Concavity in a coupling for a lattice exciton on a square pyramid

The bonds ⟨ij⟩ are 1–2, 1–4, 1–5, 2–3, 2–5, 3–4, 3–5, 4–5. An electron hops with amplitude −t and a hole with −t′. They have energy U on the same site and V on bonded sites. Bound the lowest eigenvalue E(U) over the whole range given, and at its midpoint the ground-state mean O of dH/dU, which is the projector on sharing a site.
  (a) t = 1; t′ = 2; V = −2; −9 ≤ U ≤ −7
  (b) t = 2; t′ = 2; V = −1; −7 ≤ U ≤ −1
  (c) t = 1; t′ = 3; V = 0; −9 ≤ U ≤ −7

Bounds are rounded outwards (lower ones down, upper ones up). Percentages come from the rounded numbers as printed.

(a) Let ψ depend on the particles' sites, in the order named. No off-diagonal element is positive, so by Perron–Frobenius some ground state is nonnegative and has every symmetry. Up to the site permutations (1 2 3 4) and (1 3), the amplitudes (with their weights) are ψ₁ on [1,1] (4), ψ₂ on [1,2] (8), ψ₃ on [1,3] (4), ψ₄ on [1,5] (4), ψ₅ on [5,1] (4), ψ₆ on [5,5] (1). The weight w counts the configurations that share an amplitude. H is symmetric for the squared norm Σ wψ², and ⟨H⟩ = Σ wψ(Hψ)/Σ wψ². On the amplitudes, H acts as
  (Hψ)₁ = Uψ₁ − 6ψ₂ − 2ψ₄ − ψ₅
  (Hψ)₂ = −3ψ₁ − 2ψ₂ − 3ψ₃ − 2ψ₄ − ψ₅
  (Hψ)₃ = −6ψ₂ − 2ψ₄ − ψ₅
  (Hψ)₄ = −2ψ₁ − 4ψ₂ − 2ψ₃ − 4ψ₄ − ψ₆
  (Hψ)₅ = −ψ₁ − 2ψ₂ − ψ₃ − 6ψ₅ − 2ψ₆
  (Hψ)₆ = −4ψ₄ − 8ψ₅ + Uψ₆

For any positive ψ, the lowest level is a weighted average of the entry-by-entry ratios Hψ/ψ, as the overlap of ψ with that nonnegative ground state shows. So the least ratio is a lower bound (Barta). Barta's bound at the two ends:
  at U = −9, ψ = (33, 17, 12, 21, 23, 53) gives Hψ = (−464, −234, −167, −295, −323, −745) and E ≥ −464/33 ≥ −14.07
  at U = −7, ψ = (33, 20, 15, 25, 27, 52) gives Hψ = (−428, −261, −197, −328, −354, −680) and E ≥ −197/15 ≥ −13.14
A minimum of linear functions is concave, so in between E lies above the chord through these bounds: E ≥ −9.885 + 0.465U.

The trial state (7, 4, 3, 5, 5, 11) gives
  E ≤ [−1092 − 1696 − 468 − 1340 − 1400 − 660 + (196 + 121)U]/(196 + 128 + 36 + 100 + 100 + 121) = (−6656 + 317U)/681,
so −13.605 ≤ E(−8) ≤ −13.49. The midpoint's ground state is a trial state at both ends, so E(midpoint ± s) ≤ E(midpoint) ± sO. Thus (−13.14 + 13.49) ≤ O ≤ (−13.49 + 14.07), or 0.350 ≤ O ≤ 0.580. Numerically (uncertified) E(−8) ≈ −13.506 and O ≈ 0.471, so the range is 49% of |O|.

(b) Now
  (Hψ)₁ = Uψ₁ − 8ψ₂ − 2ψ₄ − 2ψ₅
  (Hψ)₂ = −4ψ₁ − ψ₂ − 4ψ₃ − 2ψ₄ − 2ψ₅
  (Hψ)₃ = −8ψ₂ − 2ψ₄ − 2ψ₅
  (Hψ)₄ = −2ψ₁ − 4ψ₂ − 2ψ₃ − 5ψ₄ − 2ψ₆
  (Hψ)₅ = −2ψ₁ − 4ψ₂ − 2ψ₃ − 5ψ₅ − 2ψ₆
  (Hψ)₆ = −8ψ₄ − 8ψ₅ + Uψ₆

Barta's bound at the two ends:
  at U = −7, ψ = (38, 25, 21, 32, 32, 60) gives Hψ = (−594, −389, −328, −498, −498, −932) and E ≥ −297/19 ≥ −15.64
  at U = −1, ψ = (33, 32, 30, 40, 40, 50) gives Hψ = (−449, −444, −416, −554, −554, −690) and E ≥ −111/8 ≥ −13.88
The chord gives E ≥ −13.589 + 0.293U, with its left end kept and its slope rounded down.

The trial state (10, 8, 7, 10, 10, 15) gives
  E ≤ [−4160 − 7424 − 2912 − 5840 − 5840 − 2400 + (400 + 225)U]/(400 + 512 + 196 + 400 + 400 + 225) = (−28576 + 625U)/2133,
so −14.761 ≤ E(−4) ≤ −14.56. The ends then give (−13.88 + 14.56)/3 ≤ O ≤ (−14.56 + 15.64)/3, or 0.226 ≤ O ≤ 0.360. Numerically E(−4) ≈ −14.570 and O ≈ 0.289, so the range is 46% of |O|.

(c) Now
  (Hψ)₁ = Uψ₁ − 8ψ₂ − 3ψ₄ − ψ₅
  (Hψ)₂ = −4ψ₁ − 4ψ₃ − 3ψ₄ − ψ₅
  (Hψ)₃ = −8ψ₂ − 3ψ₄ − ψ₅
  (Hψ)₄ = −3ψ₁ − 6ψ₂ − 3ψ₃ − 2ψ₄ − ψ₆
  (Hψ)₅ = −ψ₁ − 2ψ₂ − ψ₃ − 6ψ₅ − 3ψ₆
  (Hψ)₆ = −4ψ₄ − 12ψ₅ + Uψ₆

Barta's bound at the two ends:
  at U = −9, ψ = (32, 17, 14, 21, 24, 53) gives Hψ = (−511, −271, −223, −335, −383, −849) and E ≥ −849/53 ≥ −16.02
  at U = −7, ψ = (26, 16, 14, 20, 22, 43) gives Hψ = (−392, −242, −210, −299, −333, −645) and E ≥ −333/22 ≥ −15.14
The chord gives E ≥ −12.06 + 0.44U.

The trial state (9, 5, 4, 6, 7, 14) gives
  E ≤ [−2340 − 3080 − 1040 − 2280 − 2996 − 1512 + (324 + 196)U]/(324 + 200 + 64 + 144 + 196 + 196) = (−13248 + 520U)/1124,
so −15.580 ≤ E(−8) ≤ −15.48. The ends then give (−15.14 + 15.48) ≤ O ≤ (−15.48 + 16.02), or 0.340 ≤ O ≤ 0.540. Numerically E(−8) ≈ −15.495 and O ≈ 0.454, so the range is 44% of |O|.